The dipole moment μ_z of MgBr⁻ from density matrices under an energy cap

MgBr⁻ has a bond of 2.65 Å, with z pointing from Mg to Br. Ĥ is the Coulomb Hamiltonian of 10 electrons (38 more are frozen) in 8 orbitals: 10σ² 11σ² 5π⁴ 12σ² of Hartree–Fock (RHF) in aug-cc-pVDZ, and the 3 virtual combinations closest to the ANO-RCC-MB space. Its rounded integrals define a finite-basis problem, not the continuum one. Energies are in mEh, with totals counted from E(RHF) = −2772.100 Eh. The Fock levels are 10σ −776 (93% on Br), 11σ −255 (87% on Br), 5π −219 (97% on Br), 12σ −58 (94% on Mg), 6π 235 (97% on Mg) and 13σ 330 (86% on Mg). Percentages are uncertified weights of orbitals on atoms and, below, of vectors in excitations i → a of the RHF determinant (only the largest are listed).

ψ is the lowest of 328 ¹A₁ states (in C₂v), and A is the dipole moment μ_z, Σqz over all charges q, about the centre of nuclear charge (in D). Operators are projected on these states. Enclose ⟨A⟩ in ψ by semidefinite programs over the 352 elements of the one- and two-electron density matrices, given the electron number N, the spin S and an upper bound U on the energy. Bounds are rounded outwards. Widths are taken from the printed bounds; other table entries, intermediate steps and diagnostics use unrounded values.

The one-electron matrix of A has the rounded eigenvalues −6.14, −3.17 (×2), −0.78, 5.34, 9.65 (×2), 15.4, and the frozen electrons add 3.79. Filling the unrounded ones from either end with 5 pairs gives A₋ = −12.1 ≤ A ≤ A₊ = 82.4. Shell by shell, RHF gives 3.786 (frozen electrons) − 2×3.018 (10σ) − 2×2.177 (11σ) − 4×3.030 (5π) + 2×12.113 (12σ) ≈ 5.50. Every state has ⟨O†O⟩ ≥ 0 for O ~ aa (D), a†a† (Q) and a†a (G), and ⟨O†O + OO†⟩ ≥ 0 for aaa (T1) and a†aa (T2). For O ~ a†a that keep its spin and spatial symmetry, the eigenstate ψ also obeys 8 Brillouin equations ⟨[Ĥ, O]⟩ = 0 (B) and, being the lowest, stability, ⟨[O†, [Ĥ, O]]⟩ ≥ 0 (St). So ⟨A⟩ lies between the extremes of A over all density matrices that pass these tests and have ⟨Ĥ⟩ ≤ U; no gap is needed. With U = −23.44, from full CI, verified dual solutions give these intervals, whose widths are in units of 0.519, the distance from RHF's 5.500 to the uncertified true 4.981:
conditions | largest block | seconds | energy ≥ | ⟨A⟩ | width
D and occupations ≤ 2 | 16 | 0.36 | −2313 | [−12.1, 60.1] | 140
DQ | 16 | 0.50 | −41 | [2.0, 11.5] | 18
DQG | 24 | 0.99 | −24.9 | [3.9, 6.3] | 4.6
DQG + B | 24 | 1.0 | −24.9 | [4.69, 5.49] | 1.5
DQG + T1 + T2 | 160 | 31 | −23.461 | [4.85, 5.12] | 0.52
DQG + T1 + T2 + B | 160 | 29 | −23.461 | [4.936, 5.028] | 0.18

B removes 67% of the DQG width. It cannot raise the energy bound, since the relaxed set is closed under orbital rotations. T1 and T2 take the distance from that bound to U from 1.46 to 0.021, for which a square-root law predicts a width of 2.4×√(0.021/1.46) ≈ 0.29; it is 0.27. Keeping occupations between 0 and 2, DQG + B gives [3.9, 5.7] without D, [4.4, 6.5] without Q and [4.1, 10.0] without G.

On states of this N and S, with the squares O†O sorted by O's spin, the DQG certificates read, with rounded multipliers, A − 3.9 ⪰ 0.408(U − Ĥ) + squares, whose mean in ψ includes 59% from singlet G, 23% from triplet G and 8.9% from singlet Q; and 6.3 − A ⪰ 0.407(U − Ĥ) + squares, whose mean in ψ includes 54% from singlet G, 20% from singlet Q and 17% from triplet G. DQG's extreme one-electron density matrices (uncertified) differ most in:
element | of A | at the minimum | in ψ | at the maximum
12σ–13σ | 5.09 | −0.118 | −0.037 | 0.045
11σ–13σ | 1.94 | −0.0003 | 0.018 | 0.046
5π–6π | 1.34 | 0.006 | 0.019 | 0.039
12σ | 12.11 | 1.868 | 1.888 | 1.897
The minimum has |⟨[Ĥ, O]⟩| = 49 for the rotation of 12σ into 13σ, and a violated doublet T2 condition, led by a†(6π) a(13σ) a(13σ). The maximum has |⟨[Ĥ, O]⟩| = 47 for the rotation of 12σ into 13σ, and a violated doublet T2 condition, led by a†(6π) a(13σ) a(13σ).

Looser caps give these intervals, beside the extremes over genuine states under the same cap:
cap U | all ¹A₁ states (uncertified) | DQG | DQG + B | DQG + B + St
none | – | [−12.1, 82.4] | [−7.1, 79.0] | [−1.8, 49.1]
0 (RHF) | [0.4, 9.6] | [0.3, 9.9] | [3.1, 7.2] | [3.1, 7.2]
−23.0 (CISD) | [4.3, 5.6] | [3.8, 6.4] | [4.62, 5.56] | [4.62, 5.56]
−23.44 (full CI) | [4.933, 5.029] | [3.9, 6.3] | [4.69, 5.49] | [4.69, 5.49]

Under the RHF and CISD caps, DQG + B gives a narrower interval than perfect knowledge of which density matrices belong to states would. With no cap, B and St leave 54% of DQG's interval, and B alone 91%. The RHF value, 5.5005, is first excluded by DQG + B, and DQG + T1 + T2 + B proves that correlation in this space lowers ⟨A⟩ by 0.472 to 0.565 D. ⟨A⟩ is positive, as DQ is the first to prove.